Jaynes–Cummings–Hubbard model on the square tube at filling 1

Each site of the infinite square tube (four legs, joined by a ring of rungs at every step) holds any number of photons a, and one two-level atom with lowering operator σ, so that n = a†a + σ†σ counts excitations. A site has 2 leg bonds and 2 rung bonds.
H = −Σ_leg K_ij − ¼ Σ_rung K_ij + Σ u_i, with K_ij = a_i†a_j + h.c. and u = −10(a†σ + σ†a).
Bound e, the lowest energy per site at mean density ⟨n⟩ = 1.

Bounds and percentage ranges are rounded outwards (lower ends down, upper ends up). Gaps and other percentages come from the printed numbers.

Anderson's bound writes H as a sum of overlapping cluster Hamiltonians h, each at least its lowest level. A chemical potential handles the density: replacing u by v = u + 7.3n shifts e by 7.3. Each h conserves N = Σ n, so small N can be diagonalized (levels at or near the minimum are rounded down, to certified floors). For the tail of large N, h is bounded by a sum of one-site floors, since ±K_ij ≤ n_i + n_j, and a tangent to the lower polariton, −10√n, gives u ≥ −15/2 − (10/3)n.
A leg bond has h = −K₁₂ + 0.4(v₁ + v₂). On |σ, σ⟩, |a, σ⟩, |a, a⟩, |aσ, 0⟩, |a², 0⟩ (symmetrized) it is [5.84, −4√2, 0, 0, 0; −4√2, 5.84, −4√2, −1, 0; 0, −4√2, 5.84, 0, −2; 0, −1, 0, 5.84, −4√2; 0, 0, −2, −4√2, 5.84]. For N = 0…5 the lowest levels are 0, −1.611, −2.6936, −2.67, −2.319, −1.769. For whole n the floor is (44/75)n − 3 ≥ 0.58n − 3 on each end, so h ≥ 0.58N − 6, which is at least −2.52 from N = 6 on.
A rung bond has 1/4 times the h of a leg bond.
So e ≥ −7.3 − 2.6936 − 0.6734 ≥ −10.667.

Trial states bound e from above. The best Gutzwiller product of one-site states that was found has probabilities P(0), P(1), … ≈ 0.128, 0.751, 0.114, 0.007, <0.001, … with |⟨a⟩| = 0.63 and |⟨σ⟩| = 0.37. From its unrounded amplitudes, on-site energy −9.227 and hopping −0.987 give e ≤ −10.214. Products of clusters of 2 sites, holding 1/2 of the leg bonds, give −10.249. Matrix-product states of bond dimension 2, 4, 8 and 12 give −10.236, −10.264, −10.290 and −10.303.

In the table, a cluster's bonds first have equal weights within a class, each with its share of its ends. Then each u, n and bond gets its own weight. The chemical potential is optimized for every entry. Sectors up to the listed N are certified one by one, on symmetric states, which hold the lowest level by Perron–Frobenius. A star is all the bonds at one site. An asterisk means that the tail's floor is reached, so a higher N could do better. Gaps from the reweighted bounds to −10.303 are relative to T = 0.925, the size of the hopping energy in the matrix-product state.
clusters | sites | N ≤ | states in the largest sector | e ≥ (equal) | e ≥ (reweighted) | gap | seconds
bonds | 2, 2 | 18 | 37 | −10.667 | −10.667 | 39% | 0.1
pairs of adjacent bonds of one class | 3, 3 | 12 | 301 | −10.535 | −10.520 | 23% | 2
4-rings | 4, 4 | 12 | 1186 | −10.575 | −10.519 | 23% | 1
stars | 5 | 23 | 102460 | −12.090* | −10.437* | 14% | 74

For the stars, leaving the weights of n or of u unoptimized gives −10.704 or −10.454. With all weights free, also making equivalent sites agree on every P(n) up to n = 4 gives −10.420. Thus −10.420 ≤ e ≤ −10.303, and the Gutzwiller bound is too high by 9.6% to 23% of T.

With the hopping scaled by s, using reweighted 4-rings:
s | e ≥ | Gutzwiller e ≤
1/4 | −10.034 | −10.000
1/2 | −10.133 | −10.000
3/4 | −10.296 | −10.026
5/4 | −10.798 | −10.499
3/2 | −11.122 | −10.839
2 | −11.867 | −11.614
As e is concave in s, the true hopping energy at s = 1 is at least (−11.867 + 10.303)/1 = −1.564 and at most (−10.303 + 10.034)/0.75 < −0.358.